Grand potential of free fermions on the square lattice with third neighbours at T = 1

The infinite square lattice with third neighbours has a site at each integer (r₁,r₂). Bonds join sites that differ by (1,0), (0,1), (2,0) or (0,2). Spinless fermions hop with the one-particle matrix h, whose elements are −1 on every bond, with site energies 2 measured from the chemical potential. With Boltzmann's constant 1, bound W = 1 − T ln 2 − Ω, where Ω is the grand potential per site.

Bounds are rounded outwards (lower ones down, upper ones up), and the gaps between them come from the printed numbers.

Over h's eigenvalues ε, Ω = ⟨ε⟩/2 − T⟨ln 2cosh(ε/2T)⟩. So W is the mean of g(x) = ln cosh((1/2)√x) over the spectrum of x = h². As a sum of T ln(1 + x/ν²) over Matsubara frequencies ν, g has derivatives of alternating sign. The largest absolute row sum of h is 10, so x ≤ 100.

Summing the squares in a row of hᵏ gives the diagonal of h²ᵏ.
h²: 2² + 8×1² = 12; h⁴: 12² + 4×3² + 24×2² + 4×1² = 280; h⁶: 44² + 4×27² + 4×21² + 4×8² + 20×6² + 32×3² + 4×1² = 7884; h⁸: 280² + 4×106² + 4×88² + 4×78² + 8×60² + 4×52² + 4×48² + 4×41² + 4×24² + 8×20² + 4×16² + 24×12² + 8×8² + 12×6² + 20×4² + 4×2² + 4×1² = 245480.

For k = 0, 1, …, the moments mₖ = ⟨xᵏ⟩ begin 1, 12, 280, 7884, 245480, 8147752, 282470764, 10101775948. The means of (100 − x)xᵏ begin 88, 920, 20116, 542920, 16400248, 532304436.

A Gauss, Radau or Lobatto rule replaces the spectrum by a few weighted nodes with the same moments up to order K, fixing none, one or both ends of x's range as nodes. The others are the roots of a polynomial that is orthogonal under the weight which vanishes at those ends. The rule integrates a Hermite interpolant of g, whose remainder has one sign, so rules with a node at 0 give lower bounds and the others upper bounds.
K = 1: Lobatto gives (22/25) g(0) + (3/25) g(100), so W ≥ 0.516.
   Gauss gives g(12), so W ≤ 1.070.
K = 2: Radau gives (17/35) g(0) + (18/35) g(70/3), so W ≥ 0.889.
   Radau gives (968/985) g(115/11) + (17/985) g(100) ≈ 0.946 + 0.074, so W ≤ 1.020.
K = 3: Lobatto gives 0.4592 g(0) + 0.5385 g(5029/230) + 0.002255 g(100) ≈ 0 + 0.8908 + 0.0097, so W ≥ 0.900.
   Gauss, from the roots of 34x² − 1131x + 4052, gives 0.6846 g(4.084) + 0.3154 g(29.18) ≈ 0.3024 + 0.6347, so W ≤ 0.938.
K = 4: Radau, from the roots of 1013x² − 46140x + 411059, gives 0.3431 g(0) + 0.4678 g(12.15) + 0.1891 g(33.40) ≈ 0 + 0.505 + 0.416, so W ≥ 0.921.
   Radau, from the roots of 57738x² − 1829390x + 5927059, gives 0.65878 g(3.6635) + 0.3409 g(28.02) + 0.0003522 g(100) ≈ 0.264 + 0.668 + 0.002, so W ≤ 0.934.
K = 5: Lobatto, from the roots of x² − 43.939x + 370.60, gives 0.3320 g(0) + 0.46048 g(11.384) + 0.20744 g(32.555) + 4.743×10⁻⁵ g(100) ≈ 0 + 0.47316 + 0.44870 + 0.00020, so W ≥ 0.9220.
   Gauss, from the roots of 141019x³ − 7832914x² + 104119738x − 168014732, gives 0.5061 g(1.867) + 0.368347 g(17.7717) + 0.125575 g(35.9063) ≈ 0.10993 + 0.52649 + 0.28951, so W ≤ 0.9260.

Gaps are relative to the last row's midpoint, W ≈ 0.925, and some odd K are skipped.
K | W ≥ | W ≤ | gap/W
6 | 0.9242 | 0.9257 | 0.16%
7 | 0.92439 | 0.92486 | 0.051%
8 | 0.92465 | 0.92482 | 0.018%
10 | 0.924694 | 0.924715 | 0.0023%
12 | 0.9246998 | 0.9247026 | 0.00030%
14 | 0.92470060 | 0.92470097 | 4.0×10⁻⁵%
These rules and 20 exact moments took 0.1 s. The high-temperature series begins 3/2 − 35/24 + 219/80 − 104329/16128 ≈ −3.690, with growing terms from the second on. At K = 8, knowing only x ≤ 200 gives W ≤ 0.92484, and having no ceiling W ≤ 0.92486, which multiply the gap by 1.1 and 1.2.

The derivatives of ½√x tanh(√x/2T) and of √x alternate too. At K = 14, the first gives the energy −0.3265936 ≤ ⟨H − μN⟩ ≤ −0.3265888 per site, hence for the entropy s = (⟨H − μN⟩ − Ω)/T, 0.2912541 ≤ s ≤ 0.2912594. The second gives −0.466 ≤ Ω ≤ −0.442 at T = 0.